Rydberg blockade on a 28-site patch of the honeycomb lattice, at detuning Δ = 2

28 atoms sit on a triangular grid of spacing 1 (dots are empty):
 .   .   .   .   .   1   .
   .   2   .   3   4   .   .
 5   .   6   7   .   8   9
  10  11   .  12  13   .  14
15   .  16  17   .  18  19
  20  21   .  22  23   .  24
 .   .  25  26   .  27   .
   .  28   .   .   .   .   .
A radius of 2.3 blockades 115 pairs. No such pair may be doubly excited. In units of half the Rabi frequency, H = −Σ σˣᵢ − Δk on the allowed configurations, where k counts excited atoms and Δ = 2. Bound the lowest energy E₀.

Bounds, including those on Hψ/ψ, ⟨k⟩ and the cliques' levels, are rounded outwards (lower ones down, upper ones up). Widths come from the printed bounds.

Keeping the blockade only inside the cliques {1}, {2,5,6,10,11}, {3,4,7,8,12,13}, {9,14}, {15,20}, {16,17,21,22,25,26}, {18,19,23,24,27}, {28} enlarges the space, which can only lower the energy. Each clique is then a superatom whose drive grows as √size, with lowest level −(2 + √(4 + 4×6))/2 > −3.646, −(2 + √(4 + 4×5))/2 > −3.45, −(2 + √(4 + 4×2))/2 > −2.733 and −(2 + √(4 + 4×1))/2 > −2.415, so E₀ ≥ −2×3.646 − 2×3.45 − 2×2.733 − 2×2.415 = −24.488.

Off-diagonal elements are ≤ 0, so E₀ ≥ min Hψ/ψ for any ψ > 0 (Barta). The N(k) configurations with k excitations leave at most F(k) atoms free to be excited. Take ψ = 0.81ᵏ. Then Hψ/ψ (last column) is lowest for an excited set that leaves the most free:
k | N | such a set | its free atoms | F | −k/0.81 − 2k − 0.81F ≥
0 | 1 | {} | {1…28} | 28 | −22.68
1 | 28 | {1} | {2,5,6,7,10…28} | 23 | −21.87
2 | 263 | {1,14} | {2,5,6,7,10,11,12,15,16,17,20,21,22,23,25,26,27,28} | 18 | −21.05
3 | 1024 | {1,14,27} | {2,5,6,7,10,11,12,15,16,17,20,21,25,28} | 14 | −21.05
4 | 1665 | {1,2,15,28} | {12,13,14,17,18,19,22,23,24,27} | 10 | −21.04
5 | 1008 | {1,2,12,14,27} | {15,20,21,25,28} | 5 | −20.23
6 | 183 | {1,2,12,14,15,27} | {25,28} | 2 | −21.03
7 | 4 | {1,2,12,14,15,25,27} | {} | 0 | −22.65
So this ψ gives E₀ ≥ −22.68. From above, ψ = 1ᵏ weights the rows by N×1ᵏ ≈ 1, 28, 263, 1024, 1665, 1008, 183, 4. The unrounded weights give ⟨k⟩ ≥ 3.939, so E₀ ≤ −(2 + 2/1)⟨k⟩ ≤ −15.75.

Now let ψ be any function of k. Barta gives E₀ ≥ −20.85 if every ratio r(k) = ψ(k+1)/ψ(k) has F(k)r(k) ≤ 20.85 − 2k − k/r(k−1). Rounding each down:
  r(0) = 20.85/28 → 0.744
  r(1) = (20.85 − 2 − 1/0.744)/23 → 0.761
  r(2) = (20.85 − 4 − 2/0.761)/18 → 0.79
  r(3) = (20.85 − 6 − 3/0.79)/14 → 0.789
  r(4) = (20.85 − 8 − 4/0.789)/10 → 0.778
  r(5) = (20.85 − 10 − 5/0.778)/5 → 0.884
  r(6) = (20.85 − 12 − 6/0.884)/2 → 1.031
and finally 20.85 − 14 − 7/1.031 ≈ 0.060 ≥ 0. This is a tridiagonal eigenproblem with squared off-diagonals (k+1)F(k) = 28, 46, 54, 56, 50, 30, 14. Rayleigh's upper bound replaces F(k) by its mean (k+1)N(k+1)/N(k), giving 28, 2²×263/28 ≈ 37.6, 3²×1024/263 ≈ 35.0, 4²×1665/1024 ≈ 26.0, 5²×1008/1665 ≈ 15.1, 6²×183/1008 ≈ 6.54, 7²×4/183 ≈ 1.07.

Or each excited atom brings its own factor:
atoms | neighbours | factor | true occupation ≈
1, 28 | 1: {3,4,8,9} | 1.2 | 0.67
5, 24 | 5: {2,6,10,11,15} | 0.76 | 0.01
2, 27 | 2: {3,5,6,7,10,11} | 1.14 | 0.77
14, 15 | 14: {8,9,13,18,19,24} | 1.2 | 0.78
4, 25 | 4: {1,3,7,8,9,12,13} | 0.81 | 0.12
9, 20 | 9: {1,4,8,13,14,18,19} | 0.67 | 0.01
3, 26 | 3: {1,2,4,6,7,8,12,13} | 0.67 | 0.004
10, 19 | 10: {2,5,6,11,15,16,20,21} | 0.46 | 0.01
6, 23 | 6: {2,3,5,7,10,11,12,16,17} | 0.62 | 0.01
7, 22 | 7: {2,3,4,6,8,11,12,13,16,17} | 0.73 | 0.01
8, 21 | 8: {1,3,4,7,9,12,13,14,18,19} | 0.36 | 0.003
11, 18 | 11: {2,5,6,7,10,12,15,16,17,20,21} | 0.44 | 0.001
12, 17 | 12: {3,4,6,7,8,11,13,16,17,18,22,23} | 0.81 | 0.35
13, 16 | 13: {3,4,7,8,9,12,14,17,18,19,22,23} | 0.5 | 0.01
Of the 4176 configurations, none is worse than the first of these three:
  {1,5,7,18,20,26} excited, none free: −12 − 1/1.2 − 1/0.76 − 1/0.73 − 1/0.44 − 2/0.67 ≥ −20.777
  {1,7,10,19,22,28} excited, none free: −12 − 2/1.2 − 2/0.73 − 2/0.46 ≥ −20.755
  {1,6,13,20,24,26} excited, none free: −12 − 1/1.2 − 1/0.62 − 1/0.5 − 2/0.67 − 1/0.76 ≥ −20.748
So E₀ ≥ −20.777, against −22.68 with one factor.

Barta's and Rayleigh's bounds, each optimized separately, with parameters counted after symmetry and widths relative to the 3.6493 that driving provably gains below −14:
  ψ(k), from the two tridiagonal eigenvalues (7 parameters): [−20.8442, −15.9890], 133%
  a factor per excited atom (14 parameters, 0.2 s): [−20.7401, −17.5765], 87%
  × a function of k (20 parameters, 0.1 s): [−19.2242, −17.5885], 45%
  × a factor per free atom (34 parameters, 0.4 s): [−18.0789, −17.6368], 12%
  × pair factors at distance 2 in the blockade graph (99 parameters, 5 s): [−17.8573, −17.6420], 5.9%
  eigenvector (all 4176 configurations): [−17.6494, −17.6493]

Eigenvectors also give E₀ ≥ −16.3286 at Δ = 1.75 and −19.0599 at 2.25. By concavity in Δ, the ground state's ⟨k⟩ lies between 4(17.6493 − 16.3286) = 5.2828 and 4(19.0599 − 17.6493) = 5.6424.